Carrying a T2′ certificate to a new geometry

Example 1: phosphaethyne with its C–H bond stretched to 1.35 Å, in 6-31G*

Phosphaethyne (CHP, SMILES C#P), with its C–H bond stretched from 1.06 to 1.35 Å. Its nuclei are fixed at these points, in Å:
C 0 0 1.007
P 0 0 −0.54
H 0 0 2.357
We keep 10 electrons in 28 localized RHF/6-31G* orbitals, and freeze 12 core electrons. Filled in Hartree–Fock: 1 = σ(C–P), 2 = πx(C–P), 3 = πy(C–P), 4 = σ(C–H), 5 = sp(P). Empty: 6 = σ*(C–P), 7 = πx*(C–P), 8 = πy*(C–P), 9 = σ*(C–H). Outer (empty, and beyond the valence shells): 10–18 = s, px, py, pz, dxy, dyz, dz², dxz, dx²−y² on C; 19–27 = s, px, py, pz, dxy, dyz, dz², dxz, dx²−y² on P; 28 = s on H.

At each geometry H is the Hamiltonian in its own such orbitals, defined by its integrals rounded to doubles, and E₀ is its lowest singlet energy, in this finite basis and not the continuum. Energies are in millihartree, measured from −379.10280 hartree. Hartree–Fock means the solution that our iterations reach, which need not be the lowest. Bounds are proved, rounding errors included, and other numbers are only computed. The bounds are rounded outwards, and the windows between them come from the printed numbers. A solve can stop short of its optimum, usually by under 0.1 millihartree, so two solves of the same program can differ slightly.

A lower bound L comes from a semidefinite program that writes H − L as a sum of squares, plus terms that vanish at this electron number and spin. The P, Q and G conditions supply the squares O†O in which O is a sum of terms a_p a_q (P), of terms a†_p a†_q (Q), or of terms a†_p a_q and a constant (G). The T2′ condition supplies (C + u)†(C + u) + (C + v)(C + v)†, whose three-body parts cancel. Here C is a sum of cubic terms a†_p a_q a_r, and u and v are sums of single annihilators. We use the doublet part of T2′, in which C has spin ½ and is a sum of terms E_pq a_r, where E_pq = a†_p↑ a_q↑ + a†_p↓ a_q↓. The dual program minimizes the energy over one- and two-electron density matrices that give the vanishing terms a zero mean and no allowed square a negative one. No real state need have these relaxed density matrices.

Upper bounds come from selected-CI trial states of up to about 2 million determinants. For each state we try two or more choices of orbitals and starting point, suggested by a rough solve with T2′, and keep the most promising. The number in brackets after each upper bound is the state's second-order perturbation correction, which estimates how far the bound is from the truth, unless the search has missed a lower state. Where a second-order correction has too many terms to sum, we estimate it from a random sample of them. Here Hartree–Fock gives 39.7, and E₀ ≤ −236.0 (−1.1). P, Q and G give E₀ ≥ −304.6, a window of 68.6, and adding T2′ gives E₀ ≥ −240.3, a window of 4.3.

We now move the nuclei, and try to reuse that certificate. Its coefficients refer to orbitals, so we first rotate the new Hartree–Fock orbitals, among those of equal occupation, to overlap the old ones as well as they can, comparing their coefficients on symmetrically orthogonalized atomic orbitals. The old relaxed density matrices still satisfy every condition, so their energy with the new H is a ceiling on any of these lower bounds. We try these ways.
- Unchanged: keep the old Q, G and T2′ squares, and charge each pair of electrons the lowest eigenvalue of what is left of H.
- Fixed T2′ squares: multiply their sum by θ, and solve the cheaper program for new P, Q and G squares.
- Repaired: adjust all the old coefficients by least squares until the identity holds. The first 20 steps also penalize the squares' mean at the old density matrices.
- Warm start: take some steps of an iterative solver from the old squares and density matrices, and then make the identity exact, raising the penalty on its error over 120 more steps before a final least-squares repair.
- Cold start: do the same from Hartree–Fock.

C–H goes from 1.35 Å to 1.20 Å, where the nuclei that differ from the full geometry above are at H 0 0 2.207.
The least singular value of the orbitals' overlap is 1.00. Among the largest changes, the Fock matrix has f(9,9) going from 361 to 492, f(16,28) going from 304 to 401 and f(9,16) going from 60 to 146, and the repulsion has (4,4|4,4) going from 613 to 659, (4,4|9,9) going from 592 to 624 and (9,9|9,9) going from 627 to 653.
Hartree–Fock gives 11.5, and the ceiling is −261.4. A new trial state gives E₀ ≤ −259.4 (−1.1).
way | E₀ ≥ | window
unchanged | −1540 | about 1300
P, Q and G alone | −326.6 | 67.2
fixed T2′ squares, θ = 0.5 | −294.3 | 34.9
fixed T2′ squares, θ = 0.8 | −277.7 | 18.3
fixed T2′ squares, θ = 0.9 | −274.6 | 15.2
fixed T2′ squares, θ = 0.95 | −310.3 | 50.9
repaired | −264.8 | 5.4
warm start, 40 steps | −263.5 | 4.1
cold start, 40 steps | −264.6 | 5.2
warm start, 150 steps | −263.5 | 4.1
cold start, 150 steps | −263.7 | 4.3
converged | −263.5 | 4.1

C–H goes from 1.35 Å to 1.55 Å, where the nuclei that differ from the full geometry above are at H 0 0 2.557.
The least singular value of the orbitals' overlap is 1.00. Among the largest changes, the Fock matrix has f(16,28) going from 304 to 175, f(9,9) going from 361 to 249 and f(9,16) going from 60 to −16, and the repulsion has (4,4|4,4) going from 613 to 563, (4,4|9,9) going from 592 to 557 and (9,28|16,16) going from 53 to 25.
Hartree–Fock gives 85.2, and the ceiling is −200.6. A new trial state gives E₀ ≤ −198.9 (−1.3).
way | E₀ ≥ | window
unchanged | −2880 | about 2700
P, Q and G alone | −269.7 | 70.8
fixed T2′ squares, θ = 0.5 | −239.5 | 40.6
fixed T2′ squares, θ = 0.8 | −273.9 | 75.0
repaired | −206.2 | 7.3
warm start, 40 steps | −203.7 | 4.8
cold start, 40 steps | −205.0 | 6.1
warm start, 150 steps | −203.6 | 4.7
cold start, 150 steps | −203.9 | 5.0
converged | −203.6 | 4.7

C–H goes from 1.35 Å to 1.06 Å, where the nuclei that differ from the full geometry above are at H 0 0 2.063.
The least singular value of the orbitals' overlap is 0.99. Among the largest changes, the Fock matrix has f(9,9) going from 361 to 682, f(9,16) going from 60 to 259 and f(16,28) going from 304 to 486, and the repulsion has (4,4|4,4) going from 613 to 710, (4,4|9,9) going from 592 to 660 and (9,9|9,9) going from 627 to 683.
Hartree–Fock gives 0.0, and the ceiling is −262.5. A new trial state gives E₀ ≤ −267.3 (−1.0).
way | E₀ ≥ | window
unchanged | −2970 | about 2700
P, Q and G alone | −333.4 | 66.1
fixed T2′ squares, θ = 0.5 | −304.7 | 37.4
fixed T2′ squares, θ = 0.8 | −293.7 | 26.4
fixed T2′ squares, θ = 0.9 | −354.4 | 87.1
repaired | −274.3 | 7.0
warm start, 40 steps | −271.3 | 4.0
cold start, 40 steps | −272.3 | 5.0
warm start, 150 steps | −271.2 | 3.9
cold start, 150 steps | −271.4 | 4.1
converged | −271.2 | 3.9

Example 2: vinyl bromide with its C1–C2 bond stretched to 1.50 Å, in 6-31G

The definitions and methods carry over from above, with every symbol now referring to this example.

Vinyl bromide (C₂H₃Br, SMILES C=CBr, with its heavy atoms numbered from the left), with its C1–C2 bond stretched from 1.32 to 1.50 Å. Its nuclei are fixed at these points, in Å:
C1 0.311 −2.097 0
C2 −0.644 −0.941 0
Br −0.072 0.865 0
H4 1.379 −1.962 0
H5 −0.055 −3.11 0
H6 −1.718 −1.036 0
We keep 18 electrons in 35 localized RHF/6-31G orbitals, and freeze 32 core electrons. Filled in Hartree–Fock: 1 = σ(C1–C2), 2 = πz(C1–C2), 3 = σ(C1–H4), 4 = σ(C1–H5), 5 = σ(C2–Br), 6 = σ(C2–H6), 7 = s(Br), 8 = p(Br), 9 = pz(Br). Empty: 10 = σ*(C1–C2), 11 = πz*(C1–C2), 12 = σ*(C1–H4), 13 = σ*(C1–H5), 14 = σ*(C2–Br), 15 = σ*(C2–H6). Outer (empty, and beyond the valence shells): 16–19 = s, px, py, pz on C1; 20–23 = s, px, py, pz on C2; 24–32 = s, px, py, pz, dxy, dyz, dz², dxz, dx²−y² on Br; 33 = s on H4; 34 = s on H5; 35 = s on H6.

Energies are in millihartree, measured from −2649.46845 hartree.

Here Hartree–Fock gives 33.8, and E₀ ≤ −235.1 (−2.9). P, Q and G give E₀ ≥ −320.0, a window of 84.9, and adding T2′ gives E₀ ≥ −241.0, a window of 5.9.

We now move the nuclei, and try to reuse that certificate.

C1–C2 goes from 1.50 Å to 1.32 Å, where the nuclei that differ from the full geometry above are at C2 −0.527 −1.083 0; Br 0.045 0.724 0; H6 −1.601 −1.178 0.
The least singular value of the orbitals' overlap is 1.00. Among the largest changes, the Fock matrix has f(10,10) going from 612 to 851, f(1,1) going from −798 to −897 and f(11,11) going from 162 to 210, and the repulsion has (1,1|1,1) going from 692 to 759, (1,1|2,2) going from 481 to 517 and (1,1|10,10) going from 639 to 672.
Hartree–Fock gives 0.0, and the ceiling is −250.6. A new trial state gives E₀ ≤ −251.5 (−2.9).
way | E₀ ≥ | window
unchanged | −7370 | about 7100
P, Q and G alone | −334.4 | 82.9
fixed T2′ squares, θ = 0.5 | −299.1 | 47.6
fixed T2′ squares, θ = 0.8 | −287.5 | 36.0
fixed T2′ squares, θ = 0.9 | −331.5 | 80.0
repaired | −259.5 | 8.0
warm start, 20 steps | −257.1 | 5.6
cold start, 20 steps | −260.4 | 8.9
warm start, 80 steps | −257.0 | 5.5
cold start, 80 steps | −257.4 | 5.9
converged | −257.0 | 5.5

C1–C2 goes from 1.50 Å to 1.70 Å, where the nuclei that differ from the full geometry above are at C2 −0.771 −0.786 0; Br −0.199 1.02 0; H6 −1.845 −0.881 0.
The least singular value of the orbitals' overlap is 1.00. Among the largest changes, the Fock matrix has f(10,10) going from 612 to 441, f(1,1) going from −798 to −705 and f(21,22) going from 133 to 86, and the repulsion has (1,1|1,1) going from 692 to 630, (1,1|10,10) going from 639 to 603 and (1,1|2,2) going from 481 to 449.
Hartree–Fock gives 107.6, and the ceiling is −184.2. A new trial state gives E₀ ≤ −183.6 (−3.5).
way | E₀ ≥ | window
unchanged | −8690 | about 8500
P, Q and G alone | −271.3 | 87.7
fixed T2′ squares, θ = 0.5 | −238.3 | 54.7
fixed T2′ squares, θ = 0.8 | −337 | about 150
repaired | −194.8 | 11.2
warm start, 20 steps | −190.5 | 6.9
cold start, 20 steps | −195.1 | 11.5
warm start, 80 steps | −190.4 | 6.8
cold start, 80 steps | −191.1 | 7.5
converged | −190.4 | 6.8

C1–C2 goes from 1.50 Å to 2.00 Å, where the nuclei that differ from the full geometry above are at C2 −0.963 −0.555 0; Br −0.391 1.251 0; H6 −2.037 −0.65 0.
The least singular value of the orbitals' overlap is 0.98. Among the largest changes, the Fock matrix has f(10,10) going from 612 to 295, f(1,1) going from −798 to −596 and f(21,22) going from 133 to 30, and the repulsion has (1,1|1,1) going from 692 to 562, (1,1|10,10) going from 639 to 555 and (1,1|2,2) going from 481 to 411.
Hartree–Fock gives 226.6, and the ceiling is −79.5. A new trial state gives E₀ ≤ −104.3 (−3.5).
way | E₀ ≥ | window
unchanged | −19100 | about 19000
P, Q and G alone | −196.1 | 91.8
fixed T2′ squares, θ = 0.5 | −292 | about 190
fixed T2′ squares, θ = 0.2 | −194.3 | 90.0
repaired | −160.3 | 56.0
warm start, 20 steps | −113.3 | 9.0
cold start, 20 steps | −119.3 | 15.0
warm start, 80 steps | −112.8 | 8.5
cold start, 80 steps | −113.8 | 9.5
converged | −112.6 | 8.3

C1–C2 goes from 1.50 Å to 2.35 Å, where the nuclei that differ from the full geometry above are at C2 −1.186 −0.285 0; Br −0.613 1.521 0; H6 −2.26 −0.38 0.
The least singular value of the orbitals' overlap is 0.96. Among the largest changes, the Fock matrix has f(10,10) going from 612 to 222, f(1,1) going from −798 to −509 and f(17,18) going from 145 to 6, and the repulsion has (1,1|1,1) going from 692 to 505, (1,1|10,10) going from 639 to 508 and (1,1|2,2) going from 481 to 378.
Hartree–Fock gives 347.0, and the ceiling is 39.4. A new trial state gives E₀ ≤ −39.0 (−5.3).
way | E₀ ≥ | window
unchanged | −27800 | about 28000
P, Q and G alone | −133.5 | 94.5
fixed T2′ squares, θ = 0.5 | −498 | about 460
fixed T2′ squares, θ = 0.2 | −181 | about 140
repaired | −201 | about 160
warm start, 20 steps | −52.6 | 13.6
cold start, 20 steps | −59.1 | 20.1
warm start, 80 steps | −50.3 | 11.3
cold start, 80 steps | −52.4 | 13.4
converged | −49.5 | 10.5

Example 3: ethenethiol with its C1–C2 bond stretched to 1.50 Å, in 6-31G

The definitions and methods carry over from above, with every symbol now referring to this example.

Ethenethiol (C₂H₄S, SMILES C=CS, with its heavy atoms numbered from the left), with its C1–C2 bond stretched from 1.32 to 1.50 Å. Its nuclei are fixed at these points, in Å:
C1 0.378 −1.79 0
C2 −0.51 −0.58 0
S 0.03 1.087 0
H4 1.453 −1.714 0
H5 −0.039 −2.781 0
H6 −1.587 −0.642 0
H7 1.336 0.82 0
We keep 18 electrons in 32 localized RHF/6-31G orbitals, and freeze 14 core electrons. Filled in Hartree–Fock: 1 = σ(C1–C2), 2 = πz(C1–C2), 3 = σ(C1–H4), 4 = σ(C1–H5), 5 = σ(C2–S), 6 = σ(C2–H6), 7 = sp(S), 8 = pz(S), 9 = σ(S–H7). Empty: 10 = σ*(C1–C2), 11 = πz*(C1–C2), 12 = σ*(C1–H4), 13 = σ*(C1–H5), 14 = σ*(C2–S), 15 = σ*(C2–H6), 16 = σ*(S–H7). Outer (empty, and beyond the valence shells): 17–20 = s, px, py, pz on C1; 21–24 = s, px, py, pz on C2; 25–28 = s, px, py, pz on S; 29 = s on H4; 30 = s on H5; 31 = s on H6; 32 = s on H7.

Energies are in millihartree, measured from −475.47183 hartree.

Here Hartree–Fock gives 31.5, and E₀ ≤ −254.4 (−3.3). P, Q and G give E₀ ≥ −351.0, a window of 96.6, and adding T2′ gives E₀ ≥ −261.3, a window of 6.9.

We now move the nuclei, and try to reuse that certificate.

C1–C2 goes from 1.50 Å to 1.32 Å, where the nuclei that differ from the full geometry above are at C1 0.272 −1.646 0; H4 1.346 −1.57 0; H5 −0.145 −2.637 0.
The least singular value of the orbitals' overlap is 1.00. Among the largest changes, the Fock matrix has f(10,10) going from 630 to 859, f(1,1) going from −779 to −874 and f(11,11) going from 180 to 226, and the repulsion has (1,1|1,1) going from 690 to 755, (1,1|2,2) going from 479 to 515 and (1,1|10,10) going from 639 to 671.
Hartree–Fock gives 0.0, and the ceiling is −269.8. A new trial state gives E₀ ≤ −269.4 (−3.4).
way | E₀ ≥ | window
unchanged | −7200 | about 6900
P, Q and G alone | −363.6 | 94.2
fixed T2′ squares, θ = 0.5 | −322.2 | 52.8
fixed T2′ squares, θ = 0.8 | −306.8 | 37.4
fixed T2′ squares, θ = 0.9 | −345.0 | 75.6
repaired | −278.1 | 8.7
warm start, 20 steps | −275.9 | 6.5
cold start, 20 steps | −278.7 | 9.3
warm start, 80 steps | −275.8 | 6.4
cold start, 80 steps | −276.1 | 6.7
converged | −275.8 | 6.4

C1–C2 goes from 1.50 Å to 1.75 Å, where the nuclei that differ from the full geometry above are at C1 0.526 −1.991 0; H4 1.601 −1.915 0; H5 0.109 −2.982 0.
The least singular value of the orbitals' overlap is 0.99. Among the largest changes, the Fock matrix has f(10,10) going from 630 to 429, f(1,1) going from −779 to −666 and f(22,23) going from 116 to 57, and the repulsion has (1,1|1,1) going from 690 to 615, (1,1|10,10) going from 639 to 594 and (1,1|2,2) going from 479 to 439.
Hartree–Fock gives 121.9, and the ceiling is −189.3. A new trial state gives E₀ ≤ −190.7 (−4.0).
way | E₀ ≥ | window
unchanged | −10800 | about 11000
P, Q and G alone | −291.5 | about 100
fixed T2′ squares, θ = 0.5 | −260.0 | 69.3
fixed T2′ squares, θ = 0.8 | −427 | about 240
repaired | −206.7 | 16.0
warm start, 20 steps | −199.0 | 8.3
cold start, 20 steps | −203.2 | 12.5
warm start, 80 steps | −198.8 | 8.1
cold start, 80 steps | −199.5 | 8.8
converged | −198.8 | 8.1

C1–C2 goes from 1.50 Å to 2.05 Å, where the nuclei that differ from the full geometry above are at C1 0.703 −2.232 0; H4 1.778 −2.157 0; H5 0.286 −3.223 0.
The least singular value of the orbitals' overlap is 0.97. Among the largest changes, the Fock matrix has f(10,10) going from 630 to 308, f(1,1) going from −779 to −565 and f(22,23) going from 116 to 7, and the repulsion has (1,1|1,1) going from 690 to 559, (1,1|10,10) going from 639 to 540 and (1,1|2,2) going from 479 to 396.
Hartree–Fock gives 233.2, and the ceiling is −75.6. A new trial state gives E₀ ≤ −114.2 (−5.1).
way | E₀ ≥ | window
unchanged | −22300 | about 22000
P, Q and G alone | −220.4 | about 110
fixed T2′ squares, θ = 0.5 | −373 | about 260
fixed T2′ squares, θ = 0.2 | −229 | about 110
repaired | −195.4 | 81.2
warm start, 20 steps | −125.5 | 11.3
cold start, 20 steps | −131.0 | 16.8
warm start, 80 steps | −124.8 | 10.6
cold start, 80 steps | −125.9 | 11.7
converged | −124.5 | 10.3

C1–C2 goes from 1.50 Å to 2.40 Å, where the nuclei that differ from the full geometry above are at C1 0.911 −2.515 0; H4 1.985 −2.439 0; H5 0.493 −3.506 0.
The least singular value of the orbitals' overlap is 0.88. Among the largest changes, the Fock matrix has f(10,10) going from 630 to 289, f(1,1) going from −779 to −505 and f(22,23) going from 116 to −23, and the repulsion has (1,1|10,10) going from 639 to 428, (1,1|2,2) going from 479 to 305 and (10,10|11,11) going from 495 to 337.
Hartree–Fock gives 316.3, and the ceiling is 117.5. A new trial state gives E₀ ≤ −50.1 (−9.0).
way | E₀ ≥ | window
unchanged | −46300 | about 46000
P, Q and G alone | −162.6 | about 110
fixed T2′ squares, θ = 0.5 | −733 | about 680
fixed T2′ squares, θ = 0.2 | −293 | about 240
repaired | −255 | about 200
warm start, 20 steps | −77.1 | 27.0
cold start, 20 steps | −80.3 | 30.2
warm start, 80 steps | −68.1 | 18.0
cold start, 80 steps | −77.1 | 27.0
converged | −65.2 | 15.1

Example 4: the molecule CH₂O₂Si (SMILES [SiH2]=C1OO1), in the valence orbitals of 6-31G

The definitions and methods carry over from above, with every symbol now referring to this example.

The molecule CH₂O₂Si (SMILES [SiH2]=C1OO1, with its heavy atoms numbered from the left). Its nuclei are fixed at these points, in Å:
Si 1.431 0.078 0
C −0.304 −0.286 0
O3 −1.407 0.06 −0.713
O4 −1.407 0.06 0.713
H5 2.15 −0.168 1.235
H6 2.15 −0.168 −1.235
We keep 22 electrons in 18 localized RHF/6-31G valence orbitals, freeze 16 core electrons and leave out everything beyond the span of the intrinsic atomic orbitals (built on a minimal ANO-RCC basis). Filled in Hartree–Fock: 1 = σ(Si–C), 2 = π(Si–C), 3 = σ(Si–H5), 4 = σ(Si–H6), 5 = σ(C–O3), 6 = σ(C–O4), 7 = sp(O3), 8 = p(O3), 9 = σ(O3–O4), 10 = sp(O4), 11 = p(O4). Empty: 12 = σ*(Si–C), 13 = π*(Si–C), 14 = σ*(Si–H5), 15 = σ*(Si–H6), 16 = σ*(C–O3), 17 = σ*(C–O4), 18 = σ*(O3–O4).

Energies are in millihartree, measured from −477.27165 hartree.

Here Hartree–Fock gives 0.0, and E₀ ≤ −244.1 (−0.29). P, Q and G give E₀ ≥ −311.7, a window of 67.6, and adding T2′ gives E₀ ≥ −247.8, a window of 3.7.

We now move the nuclei, and try to reuse that certificate.

Si–C goes from 1.77 Å to 2.10 Å, where the nuclei that differ from the full geometry above are at C −0.624 −0.353 0; O3 −1.727 −0.007 −0.713; O4 −1.727 −0.007 0.713.
The least singular value of the orbitals' overlap is 0.98. Among the largest changes, the Fock matrix has f(12,12) going from 362 to 218, f(1,1) going from −790 to −710 and f(2,2) going from −377 to −348, and the repulsion has (1,1|1,1) going from 626 to 578, (1,1|12,12) going from 477 to 436 and (1,1|2,2) going from 426 to 386.
Hartree–Fock gives 33.3, and the ceiling is −217.1. A new trial state gives E₀ ≤ −220.9 (−0.41).
way | E₀ ≥ | window
unchanged | −14100 | about 14000
P, Q and G alone | −293.4 | 72.5
fixed T2′ squares, θ = 0.5 | −277.9 | 57.0
fixed T2′ squares, θ = 0.8 | −409 | about 190
repaired | −231.3 | 10.4
warm start, 20 steps | −225.5 | 4.6
cold start, 20 steps | −227.9 | 7.0
warm start, 80 steps | −225.4 | 4.5
cold start, 80 steps | −225.9 | 5.0
converged | −225.4 | 4.5

Si–C goes from 1.77 Å to 2.50 Å, where the nuclei that differ from the full geometry above are at C −1.016 −0.435 0; O3 −2.119 −0.089 −0.713; O4 −2.119 −0.089 0.713.
The least singular value of the orbitals' overlap is 0.85. Among the largest changes, the Fock matrix has f(12,12) going from 362 to 114, f(1,1) going from −790 to −636 and f(14,16) going from 89 to 38, and the repulsion has (1,1|12,12) going from 477 to 368, (1,1|1,1) going from 626 to 529 and (12,13|16,16) going from 45 to 123.
Hartree–Fock gives 72.3, and the ceiling is −137.7. A new trial state gives E₀ ≤ −170.8 (−0.41).
way | E₀ ≥ | window
unchanged | −35500 | about 35000
P, Q and G alone | −248.5 | 77.7
fixed T2′ squares, θ = 0.5 | −439 | about 270
fixed T2′ squares, θ = 0.2 | −270.3 | 99.5
repaired | −215.5 | 44.7
warm start, 20 steps | −177.0 | 6.2
cold start, 20 steps | −180.0 | 9.2
warm start, 80 steps | −176.6 | 5.8
cold start, 80 steps | −177.4 | 6.6
converged | −176.4 | 5.6

Si–C goes from 1.77 Å to 3.00 Å, where the nuclei that differ from the full geometry above are at C −1.505 −0.537 0; O3 −2.608 −0.191 −0.713; O4 −2.608 −0.191 0.713.
The least singular value of the orbitals' overlap is 0.63. Among the largest changes, the Fock matrix has f(12,12) going from 362 to 77, f(1,1) going from −790 to −571 and f(1,2) going from 0 to 79, and the repulsion has (1,1|12,12) going from 477 to 319, (1,1|1,1) going from 626 to 474 and (1,2|13,12) going from 25 to −95.
Hartree–Fock gives 72.3, and the ceiling is −83.6. A new trial state gives E₀ ≤ −153.3 (−0.13).
way | E₀ ≥ | window
unchanged | −52000 | about 52000
P, Q and G alone | −220.4 | 67.1
fixed T2′ squares, θ = 0.5 | −637 | about 480
fixed T2′ squares, θ = 0.2 | −305 | about 150
repaired | −208.9 | 55.6
warm start, 20 steps | −158.2 | 4.9
cold start, 20 steps | −161.0 | 7.7
warm start, 80 steps | −157.7 | 4.4
cold start, 80 steps | −158.3 | 5.0
converged | −157.5 | 4.2

Si–C goes from 1.77 Å to 3.60 Å, where the nuclei that differ from the full geometry above are at C −2.092 −0.66 0; O3 −3.195 −0.315 −0.713; O4 −3.195 −0.315 0.713.
The least singular value of the orbitals' overlap is 0.51. Among the largest changes, the Fock matrix has f(12,12) going from 362 to 63, f(1,1) going from −790 to −537 and f(1,2) going from 0 to 97, and the repulsion has (1,1|1,1) going from 626 to 441, (1,1|12,12) going from 477 to 293 and (1,2|12,13) going from 25 to −118.
Hartree–Fock gives 65.1, and the ceiling is −65.7. A new trial state gives E₀ ≤ −159.6 (−0.05).
way | E₀ ≥ | window
unchanged | −59500 | about 59000
P, Q and G alone | −214.7 | 55.1
fixed T2′ squares, θ = 0.5 | −726 | about 570
fixed T2′ squares, θ = 0.2 | −326 | about 170
repaired | −218.7 | 59.1
warm start, 20 steps | −163.5 | 3.9
cold start, 20 steps | −165.0 | 5.4
warm start, 80 steps | −162.9 | 3.3
cold start, 80 steps | −163.2 | 3.6
converged | −162.7 | 3.1

Example 5: sulfurous acid with its O1–S–O4–H6 dihedral at 90°, in 6-31G

The definitions and methods carry over from above, with every symbol now referring to this example.

Sulfurous acid (H₂O₃S, SMILES OS(=O)O, with its heavy atoms numbered from the left), turned about its S–O4 bond so that the dihedral O1–S–O4–H6 is 90° (from 101°). Its nuclei are fixed at these points, in Å:
O1 −0.118 0.79 −1.272
S 0.415 −0.12 0.011
O3 −0.321 −1.357 −0.07
O4 −0.274 0.716 1.27
H5 −0.867 0.4 −1.73
H6 0.291 1.412 1.617
We keep 26 electrons in 36 localized RHF/6-31G orbitals, and freeze 16 core electrons. Filled in Hartree–Fock: 1 = sp(O1), 2 = p(O1), 3 = σ(O1–S), 4 = σ(O1–H5), 5 = sp(S), 6 = σ(S–O3), 7 = σ(S–O4), 8 = s(O3), 9 = p(O3), 10 = p′(O3), 11 = sp(O4), 12 = p(O4), 13 = σ(O4–H6). Empty: 14 = σ*(O1–S), 15 = σ*(O1–H5), 16 = σ*(S–O3), 17 = σ*(S–O4), 18 = σ*(O4–H6). Outer (empty, and beyond the valence shells): 19–22 = s, px, py, pz on O1; 23–26 = s, px, py, pz on S; 27–30 = s, px, py, pz on O3; 31–34 = s, px, py, pz on O4; 35 = s on H5; 36 = s on H6.

Energies are in millihartree, measured from −622.92429 hartree.

Here Hartree–Fock gives −3.6, and E₀ ≤ −448.7 (−18.9). P, Q and G give E₀ ≥ −598.0, a window of 149.3, and adding T2′ gives E₀ ≥ −476.3, a window of 27.6.

We now move the nuclei, and try to reuse that certificate.

O1–S–O4–H6 goes from 90° to 120°, where the nuclei that differ from the full geometry above are at H6 0.369 1.06 1.897.
The least singular value of the orbitals' overlap is 0.97. Among the largest changes, the Fock matrix has f(33,33) going from 1285 to 1207, f(12,13) going from −2 to −72 and f(34,34) going from 1273 to 1327, and the repulsion has (12,13|36,36) going from 1 to 49, (12,18|36,36) going from −1 to −44 and (11,11|12,18) going from 1 to 43.
Hartree–Fock gives −1.8, and the ceiling is −467.8. A new trial state gives E₀ ≤ −447.6 (−20.2).
way | E₀ ≥ | window
unchanged | −38000 | about 38000
P, Q and G alone | −597 | about 150
fixed T2′ squares, θ = 0.5 | −542.0 | 94.4
fixed T2′ squares, θ = 0.8 | −564.5 | about 120
repaired | −479.3 | 31.7
warm start, 40 steps | −474.9 | 27.3
cold start, 40 steps | −477.3 | 29.7
warm start, 150 steps | −474.8 | 27.2
cold start, 150 steps | −475.2 | 27.6
converged | −474.8 | 27.2

O1–S–O4–H6 goes from 90° to 60°, where the nuclei that differ from the full geometry above are at H6 0.015 1.631 1.324.
The least singular value of the orbitals' overlap is 0.97. Among the largest changes, the Fock matrix has f(12,13) going from −2 to 70, f(33,33) going from 1285 to 1349 and f(14,36) going from −3 to 38, and the repulsion has (12,13|36,36) going from 1 to −48, (12,18|36,36) going from −1 to 42 and (11,11|12,18) going from 1 to −42.
Hartree–Fock gives −4.1, and the ceiling is −469.4. A new trial state gives E₀ ≤ −448.9 (−19.2).
way | E₀ ≥ | window
unchanged | −38800 | about 38000
P, Q and G alone | −599 | about 150
fixed T2′ squares, θ = 0.5 | −543.2 | 94.3
fixed T2′ squares, θ = 0.8 | −563.6 | about 110
repaired | −481.0 | 32.1
warm start, 40 steps | −476.5 | 27.6
cold start, 40 steps | −478.8 | 29.9
warm start, 150 steps | −476.4 | 27.5
cold start, 150 steps | −476.8 | 27.9
converged | −476.4 | 27.5

O1–S–O4–H6 goes from 90° to 150°, where the nuclei that differ from the full geometry above are at H6 0.235 0.666 2.084.
The least singular value of the orbitals' overlap is 0.90. Among the largest changes, the Fock matrix has f(33,33) going from 1285 to 1156, f(12,13) going from −2 to −109 and f(34,34) going from 1273 to 1377, and the repulsion has (12,18|36,36) going from −1 to −77, (12,13|36,36) going from 1 to 76 and (18,18|18,33) going from −49 to 25.
Hartree–Fock gives −0.1, and the ceiling is −447.1. A new trial state gives E₀ ≤ −445.5 (−19.1).
way | E₀ ≥ | window
unchanged | −72900 | about 72000
P, Q and G alone | −596 | about 150
fixed T2′ squares, θ = 0.5 | −569.6 | about 120
fixed T2′ squares, θ = 0.8 | −858 | about 410
repaired | −487.3 | 41.8
warm start, 40 steps | −473.1 | 27.6
cold start, 40 steps | −475.4 | 29.9
warm start, 150 steps | −473.0 | 27.5
cold start, 150 steps | −473.4 | 27.9
converged | −473.0 | 27.5